11 to 59 fermions held together by anharmonic springs in two dimensions

N identical fermions move in the two-dimensional continuum at zero total momentum, with H = Σpᵢ²/2m + Σv(rᵢⱼ) over all pairs and v(r) = r² + r⁴. Units are ħ = m = 1. They have four spin states. Bound the bottom E of the spectrum when these hold 3 + 3 + 3 + 2, 4 + 4 + 4 + 3, 9 + 9 + 9 + 9 or 15 + 15 + 15 + 14 particles.

Bounds are rounded outwards (lower ones down, upper ones up), with each boson energy in the summary rounded up. Gaps come from the printed numbers.

Pairs. At zero total momentum H is the sum over pairs of ap² + v with a = 2/N (Hall–Post), so an even pair is above that operator's lowest even level, and an odd pair above its lowest odd one. Even pairs outnumber odd ones by at most Σ(column − row) over the Young diagram whose columns are the spin populations.
Stars. H is also half the sum, over each choice of a central particle, of the others moving independently around it in ap² + v with a = 1/(N − 1) (Lévy-Leblond). They must fill its levels by Pauli's rule. Let Fₙ be the sum of the lowest n states; labels such as 1p count the levels within a partial wave. A spin state with n particles then contributes [(N − n)Fₙ + nFₙ₋₁]/2.
Upper bounds come from determinants of oscillator orbitals, the lowest being exp(−r²/2s), filled in the order x, y, xx, xy, …. With Q quanta, their internal kinetic energy is (Q + (N − 1))/2s, and their potential energy is a sum of Talmi integrals Iₖ, the means of v in the densities r²ᵏ exp(−r²/2s). As v is convex in r², any tangent α + λr² lies below it, and that solvable problem bounds E from the same side (envelope theory).

N = 3 + 3 + 3 + 2. At a = 2/11 the even and odd levels are at least 1.080 and 2.314. The diagram gives 5, so at least 25 of the 55 pairs are odd, and E ≥ 30 × 1.080 + 25 × 2.314 ≥ 90.2. At a = 1/10 the lowest states are at or above 0.768 (1s) and 1.631 (1p ×2), so E ≥ 12 F₃ + 9 F₂ + F₁ = 12 × 4.030 + 9 × 2.399 + 1 × 0.768 ≥ 70.7. The determinant has Q = 7 and ⟨H⟩ = 8.5/s + (51/2)I₀ + (41/2)I₁ + 9I₂. At s = 0.132, I₀, I₁, … ≈ 0.4034, 0.9462, 1.628, so ⟨H⟩ ≈ 64.39 + 44.34 and E ≤ 108.8. The tangent at r = 0.714 has α ≈ −0.2599 and λ ≈ 2.020, so E ≥ 55α + 17√(22λ) ≥ 99.0.

N = 4 + 4 + 4 + 3. At a = 2/15 the even and odd levels are at least 0.904 and 1.929. The diagram gives 0, so on average at least 52.5 of the 105 pairs are odd, and E ≥ 52.5 × 0.904 + 52.5 × 1.929 ≥ 148.7. At a = 1/14 the lowest states are at or above 0.635 (1s), 1.343 (1p ×2) and 2.111 (1d ×2), so E ≥ 16.5 F₄ + 12 F₃ + 1.5 F₂ = 16.5 × 5.432 + 12 × 3.321 + 1.5 × 1.978 ≥ 132.4. The determinant has Q = 14 and ⟨H⟩ = 14/s + (2619/64)I₀ + (663/16)I₁ + (297/32)I₂ + (135/16)I₃ + (315/64)I₄. At s = 0.113, I₀, I₁, … ≈ 0.3282, 0.7585, 1.291, 1.926, 2.662, so ⟨H⟩ ≈ 123.9 + 86.2 and E ≤ 210.1. The tangent at r = 0.717 has α ≈ −0.2643 and λ ≈ 2.028, so E ≥ 105α + 28√(30λ) ≥ 190.6.

N = 9 + 9 + 9 + 9. At a = 1/18 the even and odd levels are at least 0.552 and 1.163. The diagram gives −90, so at least 360 of the 630 pairs are odd, and E ≥ 270 × 0.552 + 360 × 1.163 ≥ 567.7. At a = 1/35 the lowest states are at or above 0.382 (1s), 0.799 (1p ×2), 1.244 (1d ×2), 1.276 (2s), 1.715 (1f ×2) and 1.771 (2p ×2), so E ≥ 54 F₉ + 18 F₈ = 54 × 10.945 + 18 × 9.174 ≥ 756.1. The determinant has Q = 68 and ⟨H⟩ = 51.5/s + ⟨V⟩. At s = 0.0741, ⟨H⟩ ≈ 695.01 + 484.62 and E ≤ 1179.7. The tangent at r = 0.701 has α ≈ −0.2415 and λ ≈ 1.983, so E ≥ 630α + 103√(72λ) ≥ 1078.5.

N = 15 + 15 + 15 + 14. At a = 2/59 the even and odd levels are at least 0.4199 and 0.8796. The diagram gives −319, so at least 1015 of the 1711 pairs are odd, and E ≥ 696 × 0.4199 + 1015 × 0.8796 ≥ 1185. At a = 1/58 the lowest states are at or above 0.2905 (1s), 0.6035 (1p ×2), 0.9356 (1d ×2), 0.9565 (2s), 1.2845 (1f ×2), 1.3220 (2p ×2), 1.6484 (1g ×2), 1.6998 (2d ×2) and 1.7171 (3s), so E ≥ 66 F₁₅ + 45 F₁₄ + 7 F₁₃ = 66 × 17.9517 + 45 × 16.2346 + 7 × 14.5348 ≥ 2017. The determinant has Q = 156 and ⟨H⟩ = 107/s + ⟨V⟩. At s = 0.0582, ⟨H⟩ ≈ 1838.5 + 1285.8 and E ≤ 3125. The tangent at r = 0.696 has α ≈ −0.2347 and λ ≈ 1.969, so E ≥ 1711α + 214√(118λ) ≥ 2860.

Summary. The first bound puts every pair in the even level. The gap is between the best lower bound and the upper one, relative to the trial state's kinetic energy.
N | no Pauli rule | parity | stars | envelope | upper bound | gap
3 + 3 + 3 + 2 | 59.4 | 90.2 | 70.7 | 99.0 | 108.8 | 15% (envelope)
4 + 4 + 4 + 3 | 94.9 | 148.7 | 132.4 | 190.6 | 210.1 | 16% (envelope)
9 + 9 + 9 + 9 | 347.7 | 567.7 | 756.1 | 1078.5 | 1179.7 | 15% (envelope)
15 + 15 + 15 + 14 | 718 | 1185 | 2017 | 2860 | 3125 | 14% (envelope)
Subtracting the energy of a Gaussian state of as many bosons proves that antisymmetry costs at least 99.0 − 59.7 = 39.3 for N = 11, 190.6 − 95.4 = 95.2 for N = 15, 1078.5 − 348.7 = 729.8 for N = 36 and 2860 − 721 = 2139 for N = 59.